A Delsarte–Yudin test of an eigenspace embedding of the Gewirtz graph as a ground state of 1/r⁶ on S³⁴

N = 56 classical particles lie on the unit sphere in ℝ³⁵, and r is the chord between two. The energy E sums 1/r⁶ over all 1540 pairs, and E₀ is its minimum. The candidate is the vertices of the Gewirtz graph, which is distance-regular with intersection array {10, 9; 1, 2}, projected on the eigenspace 2 of its adjacency matrix and normalized.

Bounds are rounded outwards (lower ones down, upper ones up). Unlike other decimals, differences from a bound (also as percentages) use its printed value.

A vertex has 10, 45 others at graph distances 1, 2. The eigenvalue equation for the inner products t_i at distance i reads 10t₁ = 2, 1 + 9t₂ = 2t₁, so they are 1/5, −1/15. Their squares sum to 8/5 over all vertices, which confirms the dimension 56/(8/5) = 35.

With t = x·y = 1 − r²/2, a pair has f(t) = 1/(2 − 2t)³. The zonal polynomials of S³⁴ are P₁ = t, P₂ = (35t² − 1)/34, P₃ = (37t³ − 3t)/34, … Decimals are calculated from unrounded values, and then rounded.
t | partners n | f | P₂ | P₃
−1/15 | 45 | 3375/32768 | −19/765 | 319/57375
1/5 | 10 | 125/512 | 1/85 | −19/2125
So E/N = ½ Σ n f = 231875/65536. The candidate's structure factors S_k = 1 + Σ n P_k are S₁ = 0, S₂ = 0, S₃ = 296/255, so it's a 2-design. Any configuration's S_k are sums of squares, and for h = Σ c_k P_k,
2E/N = 56c₀ − h(1) + Σ n (f − h) + Σ_(k≥1) c_k S_k.
A bound needs h ≤ f and c₁, c₂, … ≥ 0.

Interpolating f at its own −1/15, −1/15, 1/5, 1/5 gives Newton coefficients 3375/32768, 151875/524288, 0.89854, 2.0619, and h = 0.14621 + 0.53085 P₁ + 0.73933 P₂ + 1.8948 P₃. It proves E₀/N ≥ 2.438, and misses the candidate by (c₃S₃)/2 ≈ 1.10.

In an ideal 2-design, the 55 partners would have Σt = −1, Σt² = 3/5. Radau quadrature puts them at −1 and the root of 135t + 1, that is at −1, −0.0074, with weights 0.6, 54.4. Let h touch f nearby. The divided differences of f at −1, 0, 0 are
order 0: 1/64, 1/8, 1/8
order 1: 7/64, 3/8
order 2: 17/64
Newton's products expand as
t + 1 = 1 + P₁
(t + 1)t = 1/35 + P₁ + (34/35) P₂
So h = 297/2240 + (3/8) P₁ + (289/1120) P₂. The slack f − h = (1/64)(t + 1)t²(31 − 44t + 17t²)/(1 − t)³ is nonnegative on [−1, 1). Hence E₀/N ≥ (56c₀ − h(1))/2 = (56 × 297/2240 − 49/64)/2, and
3.329 ≤ E₀/N ≤ 3.539.

These bounds differ by 0.210, which is 32% of the 0.648 saved over random positions. Of the slack, 19.6% comes from t = −1/15 and 80.4% from t = 1/5. The candidate is not a ground state: numerical descent reaches a verified E/N ≤ 3.352, which is below the candidate's E/N by 0.186, or 89% of the gap. So 3.329 ≤ E₀/N ≤ 3.352.

Lower degrees give 3.25 (degree 1, contacts at −0.018).